Bounds on the charge gap of a five-site cluster with six bonds in the Hubbard model

The five sites have one orbital each, and the six bonds are 1–2–3–4–5, 1–4 and 1–5. The Hamiltonian is H = −t Σ hᵢⱼ + U Σ nᵢ↑nᵢ↓, where hᵢⱼ = Σσ (c†ᵢσ cⱼσ + h.c.) hops along a bond. Here t = −1 and U = 4, so energies are in units of |t|.

E(N) is the lowest energy of this finite lattice model with N electrons and any spin. We bound Δ = E(6) + E(4) − 2E(5).

Bounds are rounded outwards (lower ones down, upper ones up). Differences and percentages come from the printed numbers.

The one-electron levels are −2, −1.170, 0, 0.689 and 2.481, so five free electrons leave an open shell, with one in the orbital at 0. Site by site, the frontier orbital is (0.50, 0.50, −0.50, −0.50, 0) at 0.

energy | N = 4 | N = 5 | N = 6 | second difference
free electrons | −6.340 | −6.340 | −6.340 | 0.000
least interaction energy | 0 | 0 | 4 | 4
best determinant found (upper bounds) | −3.258 | −2.274 | 0.279 | 1.569
numerical eigenvector (upper bounds) | −4.121 | −2.843 | −0.332 | 1.233

The numerical eigenvectors have spins 0, 1/2 and 0. To prove Δ > 0, lower bounds on E(4) and E(6) must add up to more than 2×(−2.843) = −5.686. For each N we minimize ⟨H⟩ over moments for which ⟨A†B⟩ is a positive semidefinite matrix and ⟨A†(Σnᵢ − N)⟩ = 0, averaging over the symmetry (1↔4, 2↔3), and verify the dual solution in interval arithmetic. For N = 5 every multiplet has a member with total Sᶻ = ½, so that is fixed too. At odd N, operators that lead to an impossible sector are set to annihilate the state. Rung 0 draws A and B from 1, cᵢσ, nᵢ, nᵢ↑nᵢ↓, cᵢ↑cᵢ↓ and the spins Sᵢ, and each later rung adds a family, all together with adjoints, spin-rotated images and i ↔ j.

rung | added | most moments | seconds | E(4) ≥ | E(5) ≥ | E(6) ≥ | Δ ≥ | Δ ≤
0 | – | 81 | 0.07 | −6.331 | −6.200 | −2.341 | −2.986 | 7.947
1 | nᵢ↓cᵢ↑ on the 5 sites | 113 | 0.1 | −4.683 | −3.442 | −0.875 | 0.128 | 2.431
2 | Sᶻᵢcⱼ↑ + S⁻ᵢcⱼ↓ on the 6 bonds | 248 | 0.2 | −4.299 | −3.055 | −0.491 | 0.896 | 1.657
3 | Sᶻᵢcₖ↑ + S⁻ᵢcₖ↓ on the 4 pairs i, k two bonds apart | 377 | 0.4 | −4.221 | −2.953 | −0.409 | 1.056 | 1.453
4 | nᵢcⱼ↑ on the 6 bonds | 563 | 0.7 | −4.181 | −2.932 | −0.386 | 1.119 | 1.411
5 | c†ⱼ↓cᵢ↑cᵢ↓ on the 6 bonds | 801 | 1.2 | −4.149 | −2.899 | −0.364 | 1.173 | 1.345
6 | c†ᵢσ cⱼσ′ and cᵢσ cⱼσ′ on the 6 bonds | 871 | 1.9 | −4.144 | −2.893 | −0.362 | 1.180 | 1.333

Rung 1 is the first to prove Δ > 0. By the last, five electrons are favoured over both 4 and 6 for every chemical potential between −2.843 + 4.144 = 1.301 and −0.362 + 2.843 = 2.481. Rung 3 shows that the determinants' 1.569 is too high. The last brackets on the three energies are 0.023, 0.050 and 0.030 wide, which makes that on Δ 0.153 wide, or 12% of the trial states' |Δ|.

Rung 6 gives these bounds when it is told less about the sector.

rung 6 with | E(4) ≥ | E(5) ≥ | E(6) ≥ | Δ ≥ | Δ ≤
no condition on Sᶻ | −4.144 | −2.954 | −0.362 | 1.180 | 1.455
only ⟨Σnᵢ⟩ = N | −4.145 | −2.955 | −0.364 | 1.177 | 1.457

These are some of the last rung's uncertified moments, with the symmetry-averaged trial states' in brackets.

moment | N = 4 | N = 5 | N = 6
⟨n₁⟩ | 0.834 (0.833) | 1.012 (1.015) | 1.307 (1.318)
⟨n₂⟩ | 0.739 (0.738) | 0.975 (0.970) | 1.071 (1.058)
⟨n₅⟩ | 0.853 (0.858) | 1.027 (1.031) | 1.244 (1.248)
Σ⟨nᵢ↑nᵢ↓⟩ | 0.306 (0.320) | 0.503 (0.527) | 1.266 (1.281)

Around other electron numbers, rung 6 gives:

N | E(N) ≥ | E(N) ≤ | Δ ≥ | trial Δ | Δ ≤
2 | −3.445 | −3.444 | – | – | –
3 | −4.320 | −4.318 | 1.047 | 1.071 | 1.075
4 | −4.144 | −4.121 | 1.029 | 1.081 | 1.127
5 | −2.893 | −2.843 | 1.180 | 1.233 | 1.333
6 | −0.362 | −0.332 | 1.108 | 1.159 | 1.219
7 | 3.337 | 3.338 | 0.549 | 0.580 | 0.582
8 | 7.587 | 7.588 | – | – | –